A four-state model of the dipole moment μ_z of HBeNC, bounded by hand

HBeNC is linear, in the order H–Be–N–C along z. It has Be–H = 1.32 Å, Be–N = 1.53 Å and N–C = 1.18 Å. Take the Coulomb Hamiltonian Ĥ of 8 electrons (10 more are frozen) in 7 orbitals: 1π⁴ 6σ² 7σ² of Hartree–Fock (RHF) in cc-pVDZ, and the span of their 3 most occupied MP2 natural virtuals. A is the dipole moment μ_z, Σqz over all charges q, about the centre of nuclear charge (in D).

Keep only the RHF determinant Φ and the normalized parts 1π² → 2π² of ĤΦ, 1π → 2π of AΦ and 1π 7σ → 2π 8σ of ĤΦ. In that order, rounding defines a finite model. With rows separated by semicolons, the energy above Φ's, in 0.01 Eh, is
H = [0, 28, 0, 15; 28, 140, −16, 18; 0, −16, 79, −8; 15, 18, −8, 183],
and A = −1.882 + 0.1B, with
B = [0, 0, 49, 0; 0, −50, 60, 0; 49, 60, −25, 11; 0, 0, 11, −35].
Enclose ⟨B⟩ in the lowest eigenvector ψ of H, whose eigenvalue is E₀. Bounds are rounded outwards.

The bounds on s² and 2sΔ, and the second proof's energy U, are rounded up before they are used. Widths and the percentage come from the printed numbers.

Without its first row and column, H has Gershgorin discs that start at 140 − 16 − 18 = 106, 79 − 16 − 8 = 55 and 183 − 18 − 8 = 157. By interlacing, its second eigenvalue is at least β = 55. The discs of B give −145 ≤ B ≤ 95. A trial vector with mean energy U and variance σ² is within an angle of ψ whose sine s obeys s² ≤ σ²/(σ² + (β − U)²). If B has mean b and variance Δ² in it, splitting ψ along and across it gives b − 2sΔ − s²(b + 145) ≤ ⟨B⟩ ≤ b + 2sΔ + s²(95 − b).

Φ itself has U = b = 0, σ² = 28² + 15² = 1009 and Δ² = 49² = 2401. So s² ≤ 1009/(1009 + 55²) ≈ 0.251, 2sΔ ≤ 49.1, and ⟨B⟩ lies in [−86, 73].

First-order perturbation theory gives (1, −28/140, 0/79, −15/183), and 20 times that rounds to v = (20, −4, 0, −2). Then v·v = 420, Hv = (−142, −36, 80, −138) and Bv = (0, 200, 718, 70), so U = −2420/420 ≈ −5.7619, σ² = 46904/420 − U² ≈ 78.477, b = −940/420 ≈ −2.238 and Δ² = 560424/420 − b² ≈ 1329. So s² ≤ 78.477/(78.477 + 60.762²) ≈ 0.0209, 2sΔ ≤ 10.6, and ⟨B⟩ lies in [−16, 11].

Correcting each entry but the first by its residual over H_ii − U gives (20, −4 + 59/145.8, −80/84.8, −2 + 149.5/188.8), and 5 times that rounds to v = (100, −18, −5, −6). Then v·v = 10385, Hv = (−594, 252, −59, 118) and Bv = (−245, 600, 3879, 155), so U = −64349/10385 ≈ −6.19634, σ² = 433745/10385 − U² ≈ 3.3718, b = −55625/10385 ≈ −5.356 and Δ² = 15490691/10385 − b² ≈ 1463. So s² ≤ 3.3718/(3.3718 + 61.196²) ≈ 0.000900, 2sΔ ≤ 2.30, and ⟨B⟩ lies in [−7.8, −2.9].

A second proof needs no gap. If H + λB − L is positive, its mean in ψ gives λ⟨B⟩ ≥ L − E₀ ≥ L − U, with U = −6.196 from the last v. Each L is just under the lowest eigenvalue of H + λB, found numerically, at the best of 12 round λ of each sign. For λ = 0.05 and L = −6.502 that matrix is [6.502, 28, 2.45, 15; 28, 144.002, −13, 18; 2.45, −13, 84.252, −7.45; 15, 18, −7.45, 187.752]. Eliminating from the last row up, exactly but shown rounded, leaves [5.3036, 26.5619, 3.0452; 26.5619, 142.2763, −12.2858; 3.0452, −12.2858, 83.9564], then [5.1932, 27.0076; 27.0076, 140.4785], and finally 5.1932 − 27.0076²/140.4785 ≈ 0.0008. All pivots are positive, so ⟨B⟩ ≥ (−6.502 + 6.196)/0.05 = −6.12.

For λ = −0.05 and L = −6.021 that matrix is [6.021, 28, −2.45, 15; 28, 148.521, −19, 18; −2.45, −19, 86.271, −8.55; 15, 18, −8.55, 190.771]. Eliminating from the last row up, exactly but shown rounded, leaves [4.8416, 26.5847, −1.7777; 26.5847, 146.8226, −18.1933; −1.7777, −18.1933, 85.8878], then [4.8048, 26.2081; 26.2081, 142.9688], and finally 4.8048 − 26.2081²/142.9688 ≈ 0.0005. All pivots are positive, so ⟨B⟩ ≤ (−6.021 + 6.196)/(−0.05) = −3.5.

The second proof's interval is 1.9 times narrower than the first proof's best. Together they put ⟨B⟩ in [−6.12, −3.5], and this model's ⟨A⟩ in [−2.494, −2.232] D. Diagonalization (uncertified) gives E₀ = −6.217, a second eigenvalue of 75.5 against β = 55, and ⟨B⟩ = −4.811, of whose size the width is 54%. With all ¹A₁ states of these orbitals, ⟨A⟩ would be −2.24; the bounds cover neither the truncation nor the rounding.